A one-dimensional cluster ABC with contact forces

The real line holds one particle A of mass 9, one particle B of mass 5 and one particle C of mass 9. H = Σpᵢ²/2mᵢ + Σgᵢⱼδ(xᵢ − xⱼ) over three pairs (ħ = 1), where g(AB) = −1, g(AC) = −3 and g(BC) = −4. Is ABC stable, and where is the bottom E of its spectrum?

Decimal bounds, including those on the margin of stability, are rounded outwards (lower ones down, upper ones up). Percentages come from the printed bounds.

A pair of reduced mass μ has the cusp exp(−κ|x|), with κ = −μg: κ(AB) = 1 × 45/14 = 45/14, κ(AC) = 3 × 9/2 = 27/2 and κ(BC) = 4 × 45/14 = 90/7. So AB is bound at −½ × 45/14 × 1 = −45/28, AC is bound at −½ × 27/2 × 3 = −81/4 and BC is bound at −½ × 90/7 × 4 = −180/7.

Hall–Post: the internal kinetic energy is the sum of the pairs' relative ones with weights (mᵢ + mⱼ)/23, and each weight divides that pair's energy. That gives E ≥ −(45/28)/(14/23) − (81/4)/(18/23) − (180/7)/(14/23) = −13869/196 ≥ −70.7603.

Barta: E is at least the least Hψ/ψ of any positive ψ. The product ψ of the three cusps cancels every δ, and decays in each gap at the rate a = Σκ of the pairs spanning it. With vᵢ = −∂ᵢ ln ψ/mᵢ, the three orderings up to reflection have
ordering | a | v | Hψ/ψ = −Σ½mv² | probability
ABC | 117/7, 369/14 | −13/7, −27/14, 41/14 | −1521/98 − 3645/392 − 15129/392 = −12429/196 | 25/92
ACB | 117/7, 225/14 | −13/7, 1/14, 45/14 | −1521/98 − 9/392 − 10125/392 = −8109/196 | 41/92
BAC | 225/14, 369/14 | −45/14, −8/7, 41/14 | −10125/392 − 288/49 − 15129/392 = −13779/196 | 13/46
The least value, in BAC, proves E ≥ −13779/196 ≥ −70.3011. The probabilities go as 1/Πa, and averaging gives E ≤ −17883/322 ≤ −55.5372.

The v need not be a gradient. Squaring ∂ᵢ + mᵢvᵢ proves E ≥ −max Σ½mv² whenever the separation speeds of two neighbours, before and after their exchange, add up to at least −2g: 2 for AB, 6 for AC and 8 for BC. The optimum rounds to this, with v reversed and negated in mirror images.
ordering | v | Σ½mv²
ABC | −1.82, −1.69, 2.76 | 56.32525
ACB | −2.21, 0.16, 3.71 | 56.5039
BAC | −2.88, −1.01, 2.62 | 56.21625
In ACB, for instance, AC has 2.37 + 3.63 = 6 with CAB and CB has 3.55 + 4.45 = 8 with ABC. Hence E ≥ −56.5039.

For an upper bound, let the rate in a gap depend freely on the two groups that it separates: a = 17.9 for A–BC, 16.7 for B–AC and 25.3 for C–AB.
ordering | probability | v | Σ½mv² | contacts Σga
ABC | 0.2788 | −179/90, −1.48, 253/90 | 58.84 | −17.9 − 101.2 = −119.1
ACB | 0.4224 | −179/90, 2/15, 3.34 | 45.77 | −53.7 − 66.8 = −120.5
BAC | 0.2988 | −3.34, −43/45, 253/90 | 67.56 | −16.7 − 75.9 = −92.6
The unrounded entries give E ≤ −55.8483, and sums of 3, 8 and 24 such functions give −55.9252, −56.0259 and −56.0408 (0.67 s).

Against E ≤ −56.0408, relative gaps are 26% for Hall–Post, 25% for Barta and 0.57% for the unrounded v, whose bound is −56.3585 (8 ms). Uncertified, the optimum's multipliers (and the trial state) give probability 0.386 (0.409) to ACB, 0.326 (0.310) to BAC and 0.288 (0.281) to ABC, while ⟨δ⟩ is 9.42 (9.77) for AB, 15.37 (15.20) for AC and 14.29 (14.18) for BC.

Thresholds are −180/7 for A + BC, −81/4 for B + AC and −45/28 for C + AB. So ABC is stable, by at least 30.3265 and at most 30.6443, against A + BC.